Four spinless fermions in a harmonic trap with a barrier, in one dimension

Four spinless fermions (ħ = m = 1) move in the continuum on the whole line, in the potential v(x) = 0.25x² + 5 exp(−(x − 1)²/0.25). They have the Rydberg-dressed repulsion w(r) = 1/[1 + r⁶]. E is the lowest level, and E′ the second level.

Bounds, including those on v and orbital energies, are rounded outwards (lower ones down, upper ones up). Gaps come from the printed numbers.

Cutting the line at ±7 with Neumann conditions can only lower E, and v ≥ 12.250 outside. With one, two, three or four particles out there, their repulsion dropped and the rest bounded as below, the energy is at least 4.881 + 12.250 = 17.131, 2.678 + 2 × 12.250 = 27.178, 0.663 + 3 × 12.250 = 37.413 or 4 × 12.250 = 49.000. So a lower bound for |x| < 7 holds on the whole line, up to 17.131.

Inside the cuts, orbitals 1 to 7 have energies of at least 0.663, 1.794, 2.168, 2.964, 3.822, 4.184, 5.174. Dropping w gives E ≥ 0.663 + 1.794 + 2.168 + 2.964 = 7.589.

A preliminary trial state gives E ≤ 8.33. Bazley's inequality w ≥ P[P(w + c)⁻¹P]⁻¹P − c holds for any projection P and shift c > 0. If P keeps the orbital products with energy under the cutoff 8.33 + 6c, all others stay at or above 8.33, and a finite matrix gives the bound. Projected singly, the pairs in the orbitals (1,2,3,4), even or odd under exchange, would trade means for harmonic means:
pair | number | ⟨w⟩ | 1/⟨1/(w + 0.2)⟩ − 0.2
(1,2) odd | 1 | 0.461 − 0.206 ≈ 0.255 | 0.117
(1,3) odd | 1 | 0.021 − 0.005 ≈ 0.016 | 0.008
(1,4) odd | 1 | 0.343 − 0.092 ≈ 0.251 | 0.106
(2,3) odd | 1 | 0.039 − 0.021 ≈ 0.018 | 0.008
(2,4) odd | 1 | 0.392 − 0.165 ≈ 0.227 | 0.080
(3,4) odd | 1 | 0.043 − 0.013 ≈ 0.030 | 0.012
First order is about 7.589 + 0.255 + 0.016 + 0.251 + 0.018 + 0.227 + 0.030 ≈ 8.386. The cutoff 9.53 keeps four states and gives 7.987. The best trial state's main configurations in the first eight orbitals have these uncertified weights.
orbitals | energy | in that matrix's lowest state | in the best trial state
(1,2,3,4) | 0.663 + 1.794 + 2.168 + 2.964 = 7.589 | 0.9917 | 0.9649
(1,2,3,6) | 0.663 + 1.794 + 2.168 + 4.184 = 8.809 | 0.0068 | 0.0202
(1,3,4,6) | 0.663 + 2.168 + 2.964 + 4.184 = 9.979 | left out | 0.0038
(1,3,4,5) | 0.663 + 2.168 + 2.964 + 3.822 = 9.617 | left out | 0.0018
(1,2,3,7) | 0.663 + 1.794 + 2.168 + 5.174 = 9.799 | left out | 0.0017
(1,2,3,5) | 0.663 + 1.794 + 2.168 + 3.822 = 8.447 | 0.0011 | 0.0017
(1,2,4,5) | 0.663 + 1.794 + 2.964 + 3.822 = 9.243 | 0.0004 | 0.0015
all others | – | under 0.0005 | 0.0044

Rayleigh–Ritz with walls at ±7 gives upper bounds, and gaps are relative to w's effect, 0.731.
c | cutoff | Neumann states | lower | upper | gap | time
0.2 | 9.53 | 4 | 7.98 | 8.36 | 52% | 50 ms
0.5 | 11.33 | 17 | 8.18 | 8.34 | 22% | 60 ms
1 | 14.33 | 75 | 8.285 | 8.326 | 5.6% | 80 ms
2 | 20.33 | 515 | 8.3170 | 8.3204 | 0.47% | 0.22 s
So 8.3170 ≤ E ≤ 8.3204. The trial state has ⟨Σw⟩ ≈ 0.665 and largest natural occupations 1.000, 1.000, 0.999, 0.998.

The same method encloses the other states.
state | bound without w (inside the cuts) | main orbitals and weight | lower | upper | minus E
second level | 8.447 | (1,2,3,5), 96% | 9.0790 | 9.0819 | [0.7586, 0.7649]
third level | 8.809 | (1,2,3,6), 92% | 9.5144 | 9.5177 | [1.1940, 1.2007]

Other repulsions give:
w | E | E′ − E
0.1/[1 + r⁶] | [7.67048, 7.67055] | [0.84886, 0.84899]
0.25/[1 + r⁶] | [7.78603, 7.78637] | [0.83428, 0.83491]
0.5/[1 + r⁶] | [7.9714, 7.9726] | [0.80944, 0.81155]
1.5/[1 + r⁶] | [8.6322, 8.6380] | [0.7071, 0.7178]